How much do the electrons of the francium atom repel?

The francium atom has 87 electrons and a fixed nucleus, with H = Σᵢ(−½∇ᵢ² − 87/rᵢ) + W (continuum, nonrelativistic, atomic units), where W sums 1/rᵢⱼ over 3741 pairs. Bound ⟨W⟩ and ⟨Σ1/rᵢ⟩ in an exact ground state, of energy E.

Bounds are rounded outwards (lower ones down, upper ones up). The gap and percentages come from the printed numbers.

The Hartree–Fock determinant [Rn] 7s ²S gives E ≤ −22475. So for any number t, a lower bound L on H + tW gives, in the ground state, t⟨W⟩ ≥ L − E ≥ L + 22475. Smearing the 87 electrons to Gaussians of width s lowers their repulsion, and their difference from a screening charge (charges q shaped like exp(−r²/a²)) has a positive Coulomb energy. Dropping that square gives Onsager's inequality W ≥ Σᵢu(rᵢ) − D, with u(r) = maxₛ[Σq erf(r/√(a² + s²))/r − 1/(√(2π)s)] and D = ΣΣqq′/√(π(a² + a′²)). That leaves independent electrons, whose lowest levels we add up. At t = 0, (q, a) = (4, 0.025), (16.1, 0.095), (38, 0.3), (26.9, 1) gives D ≤ 8768.68 (the unrounded sum of self-energies near 255, 1089, 1920, 289 and cross terms near 740, 570, 121, 2194, 486, 1105). At a few radii, with one term for each Gaussian and the smeared electron's self-energy last, adding the terms as rounded:

r | best s | u(r) | screened charge 87 − ru
0.01 | 0.013 | 154 + 189 + 143 + 30 − 31 = 485 | 82.2
0.03 | 0.017 | 112 + 182 + 142 + 30 − 23 = 443 | 73.7
0.1 | 0.036 | 39.9 + 134.6 + 136.9 + 30.2 − 11.1 = 330.5 | 54.0
0.3 | 0.086 | 13.3 + 53.6 + 104.6 + 29.4 − 4.6 = 196.3 | 28.1
1 | 0.31 | 4.00 + 16.10 + 37.96 + 22.15 − 1.29 = 78.92 | 8.1
3 | 1.2 | 1.33 + 5.36 + 12.66 + 8.91 − 0.33 = 27.93 | 3.2
10 | 4.2 | 0.400 + 1.609 + 3.797 + 2.687 − 0.095 = 8.398 | 3.0

Lower bounds on the filled levels of −½∇² − 87/r + u are 1s² −3314.60, 2s² −572.34, 2p⁶ −554.31, 3s² −142.54, 3p⁶ −133.41, 3d¹⁰ −115.98, 4s² −35.07, 4p⁶ −30.87, 4d¹⁰ −22.99, 4f¹⁴ −12.08, 5s² −7.57, 5p⁶ −5.98, 5d¹⁰ −3.21, 6s² −1.37, 6p⁶ −1.00, 6d −0.54, so E ≥ −14091.86 − 8768.68 ≥ −22861. That gap, 386 or 1.7% of the upper bound's size, gets divided by t, so t can't be small, while a large t distorts the atom.

The ground state's kinetic energy is |E| (virial theorem), so rescaling it gives the sharper 2|E| − t⟨W⟩ ≤ 2√(|E||L|). As |E| − √(|E||L|) grows with |E| here, 22475 may stand for |E|. The table shows both versions.

t | L | ⟨W⟩, plain | ⟨W⟩, rescaled
−1 | −34364 | ≤ 11889 | ≤ 10632
−0.7 | −30307 | ≤ 11189 | ≤ 10354
−0.5 | −27877 | ≤ 10804 | ≤ 10223
−0.3 | −25678 | ≤ 10677 | ≤ 10322
−0.2 | −24669 | ≤ 10970 | ≤ 10715
−0.15 | −24188 | ≤ 11420 | ≤ 11211
−0.07 | −23457 | ≤ 14029 | ≤ 13879
0.07 | −22303 | ≥ 2457 | ≥ 2461
0.15 | −21716 | ≥ 5060 | ≥ 5103
0.2 | −21378 | ≥ 5485 | ≥ 5553
0.3 | −20760 | ≥ 5716 | ≥ 5830
0.5 | −19711 | ≥ 5528 | ≥ 5709
0.7 | −18873 | ≥ 5145 | ≥ 5370

At t = −0.5, with u and D multiplied by 0.5, (q, a) = (2.5, 0.019), (10, 0.064), (30.6, 0.17), (43.9, 0.43) gives 0.5D ≤ 6136.68 (the unrounded sum of self-energies near 65.6, 312, 1099, 894 and cross terms near 211, 252, 144, 950, 570, 1639) and, per electron, the lower bounds 1s² −3506.23, 2s² −720.69, 2p⁶ −710.55, 3s² −250.18, 3p⁶ −244.41, 3d¹⁰ −233.36, 4s² −111.95, 4p⁶ −108.79, 4d¹⁰ −102.74, 4f¹⁴ −94.25, 5s² −60.80, 5p⁶ −59.10, 5d¹⁰ −55.90, 5f⁹ −51.55, so H + tW ≥ −21740.25 − 6136.68 ≥ −27877. Hence ⟨W⟩ ≤ 2(22475 − √(22475 × 27877))/(−0.5) ≤ 10223.

At t = 0.3, with u and D multiplied by 1.3, (q, a) = (4.3, 0.027), (16.4, 0.1), (31.2, 0.34), (16, 1) gives 1.3D ≤ 8238.44 (the unrounded sum of self-energies near 355, 1395, 1485, 133 and cross terms near 999, 577, 101, 2118, 383, 693) and, per electron, the lower bounds 1s² −3243.53, 2s² −524.20, 2p⁶ −501.79, 3s² −116.50, 3p⁶ −105.99, 3d¹⁰ −85.88, 4s² −21.42, 4p⁶ −17.15, 4d¹⁰ −9.36, 5s² −1.74, 5p⁶ −0.64, 33 at the edge of the continuum −0.01, so H + tW ≥ −12520.93 − 8238.44 ≥ −20760. Hence ⟨W⟩ ≥ 2(22475 − √(22475 × 20760))/0.3 ≥ 5830.

So 5830 ≤ ⟨W⟩ ≤ 10223, around the determinant's 8441. The width is 52% of that value and 11 times the energy gap, and rescaling removed 11% of the plain interval. The virial theorem also gives 87⟨Σ1/rᵢ⟩ = ⟨W⟩ + 2|E|, so ⟨Σ1/rᵢ⟩ is between (5830 + 44950)/87 ≥ 583 and (10223 + 45722)/87 ≤ 644. The determinant has 2 × 86.4 + 2 × 20.5 + 6 × 20.5 + 2 × 8.0 + 6 × 8.0 + 10 × 7.9 + 2 × 3.6 + 6 × 3.5 + 10 × 3.3 + 14 × 3.1 + 2 × 1.6 + 6 × 1.5 + 10 × 1.3 + 2 × 0.6 + 6 × 0.5 + 1 × 0.2 ≈ 614, subshell by subshell. The ratio of repulsion to nuclear attraction, ⟨W⟩/(⟨W⟩ + 2|E|), lies between 0.113 and 0.186, where Thomas–Fermi theory has 1/7.